A quantum dot of 14 unit cubes in two layers

Layer 1:
· · · ·
A B C D
E F G H

Layer 2:
· · I ·
· J K ·
L M N ·

Layers are stacked along z, with x to the right and y up the page. Bound the lowest eigenvalue λ of the continuum −∇² in the union of A to N, with ψ = 0 on its surface. Then bound the probabilities of some well-occupied cubes.

Bounds, including those on probabilities, are rounded outwards (lower ones down, upper ones up). Gaps and the probabilities' ranges come from the printed bounds.

Enlarging the dot lowers λ, so the enclosing 4×3×2 box gives λ ≥ π²(1/16 + 1/9 + 1/4) ≥ 4.180. The ball of the same volume 14, with a radius just under 1.4952, lies lower too (Faber–Krahn), so λ ≥ π²/1.4952² ≥ 4.414. Along a wall-to-wall chord of length ℓ, the kinetic energy is at least π²/ℓ² per unit probability. Summed over the axis-parallel chords through a point, 1/ℓ² is 1/9 + 1/9 + 1/4 = 17/36 in N; 1/16 + 1/4 + 1/4 = 9/16 in B, C, E, F and G; 1/9 + 1/4 + 1/4 = 11/18 in K and M; 1/4 + 1/4 + 1/4 = 3/4 in J; 1/16 + 1/4 + 1 = 21/16 in A, D and H; 1/9 + 1/4 + 1 = 49/36 in L; and no less in I. So λ ≥ 17π²/36 ≥ 4.660.

A plane section, which costs at least its own lowest level (certified separately), can replace two of the chords. Each cube then pays for its section and for the chord normal to it.

normal | sections and their lower bounds | a cheapest cube | λ ≥
x | CGIKN 4.69; BFJM 4.93; AEL 9.58; DH 12.33 | C: 4.69 + π²/16 | 5.30
y | EFGHLMN 3.49; ABCDJK 4.48; I 19.73 | N: 3.49 + π²/9 | 4.58
z | ABCDEFGH 3.08; IJKLMN 4.48 | B: 3.08 + π²/4 | 5.54

The inscribed 2×2×2 box BCFGJKMN gives λ ≤ 3π²/4 ≤ 7.403. A better trial state mixes the normalized ground states of three boxes, each extended by zero: u₁ on BCFGJKMN (2×2×2, level 7.403), u₂ on ABCDEFGH (4×2×1, level 12.96) and u₃ on EFGLMN (3×1×2, level 13.44). Where they overlap, (∫uᵢuⱼ, ∫∇uᵢ·∇uⱼ) is (0.509, 2.83) for u₁u₂; (0.486, 2.94) for u₁u₃; (0.321, 1.79) for u₂u₃. These are rounded to the safe side, and ψ = 10u₁ + 2u₂ + u₃ has ∫ψ² ≥ 136.364 and ∫|∇ψ|² ≤ 984.74, so λ ≤ 7.222.

Hersch's method gives each shared face its own number p, and adds p∫ψ² over that face to the energy on one side and −p∫ψ² on the other, which changes nothing in total. Each cube then separates into intervals with these Robin coefficients at their ends (∞ at walls), and λ is at least the lowest cube's level. The table gives each interval's two coefficients and its ground state, with rounded constants and coordinates measured within the cube, and adds up the exact levels, each rounded down.

cube | x ends: ground state | y | z | level ≥
A | (∞, −2): sinh(1.92x) | (−0.8, ∞): sin(0.759(1−y)) | (∞, ∞): sin(πz) | −3.67 + 0.57 + 9.86 = 6.76
B | (2, 0.1): sin(1.14x + 0.52) | (−0.1, ∞): sin(1.50(1−y)) | (∞, 0.2): sin(1.69z) | 1.29 + 2.26 + 2.85 = 6.40
C | (−0.1, 2.5): sin(1.07(1−x) + 0.41) | (0.1, ∞): sin(1.63(1−y)) | (∞, 0.1): sin(1.63z) | 1.15 + 2.66 + 2.66 = 6.47
D | (−2.5, ∞): sinh(2.46(1−x)) | (0.1, ∞): sin(1.63(1−y)) | (∞, ∞): sin(πz) | −6.08 + 2.66 + 9.86 = 6.44
E | (∞, −1.4): sinh(1.14x) | (∞, 0.8): sin(1.96y) | (∞, 0.8): sin(1.96z) | −1.31 + 3.83 + 3.83 = 6.35
F | (1.4, 0.1): cos(1.03x − 0.94) | (∞, 0.1): sin(1.63y) | (∞, 0.1): sin(1.63z) | 1.06 + 2.66 + 2.66 = 6.38
G | (−0.1, 2.4): sin(1.06(1−x) + 0.42) | (∞, −0.1): sin(1.50y) | (∞, 0.3): sin(1.74z) | 1.12 + 2.26 + 3.03 = 6.41
H | (−2.4, ∞): sinh(2.36(1−x)) | (∞, −0.1): sin(1.50y) | (∞, ∞): sin(πz) | −5.56 + 2.26 + 9.86 = 6.56
I | (∞, ∞): sin(πx) | (−3.6, ∞): sinh(3.59(1−y)) | (∞, ∞): sin(πz) | 9.86 − 12.93 + 9.86 = 6.79
J | (∞, −0.1): sin(1.50x) | (−0.2, ∞): sin(1.43(1−y)) | (−0.2, ∞): sin(1.43(1−z)) | 2.26 + 2.05 + 2.05 = 6.36
K | (0.1, ∞): sin(1.63(1−x)) | (0, 3.6): cos(1.24y) | (−0.1, ∞): sin(1.50(1−z)) | 2.66 + 1.53 + 2.26 = 6.45
L | (∞, −2): sinh(1.92x) | (∞, ∞): sin(πy) | (−0.8, ∞): sin(0.759(1−z)) | −3.67 + 9.86 + 0.57 = 6.76
M | (2, 0.1): sin(1.14x + 0.52) | (∞, 0.2): sin(1.69y) | (−0.1, ∞): sin(1.50(1−z)) | 1.29 + 2.85 + 2.26 = 6.40
N | (−0.1, ∞): sin(1.50(1−x)) | (∞, 0): sin(πy/2) | (−0.3, ∞): sin(1.35(1−z)) | 2.26 + 2.46 + 1.82 = 6.54

Hence λ ≥ 6.35, set by E, which beats the planes' 5.54. Subdividing tightens this. Each row below uses the optimal p on its grid for the lower bound, and Rayleigh–Ritz with piecewise triquadratic functions for the upper one. Graded parts grow as 1:3:5 from both ends.

parts per side | numbers p | functions | lower | upper | gap/upper | time
1 | 21 | 45 | 6.44 | 6.87 | 6.3% | 7 ms
2 equal | 252 | 595 | 6.54 | 6.77 | 3.4% | 30 ms
4 equal | 2352 | 5895 | 6.63 | 6.74 | 1.6% | 0.4 s
4 graded | 2352 | 5895 | 6.662 | 6.733 | 1.1% | 0.4 s
6 graded | 8316 | 21275 | 6.692 | 6.728 | 0.54% | 4.4 s

Add a potential ±v where the ground state has probability P. As a trial state it gives λ(±v) ≤ λ ± vP, so with λ ≤ 6.728, Hersch's lower bounds on λ(+v) and λ(−v) confine P.

place | v | λ(+v) ≥ | λ(−v) ≥ | proved range of P | best trial state
F | 2 | 6.925 | 6.320 | 9.8% to 20.4% | 15.0%
B | 2 | 6.900 | 6.356 | 8.6% to 18.6% | 13.4%
M | 2 | 6.891 | 6.365 | 8.1% to 18.2% | 12.9%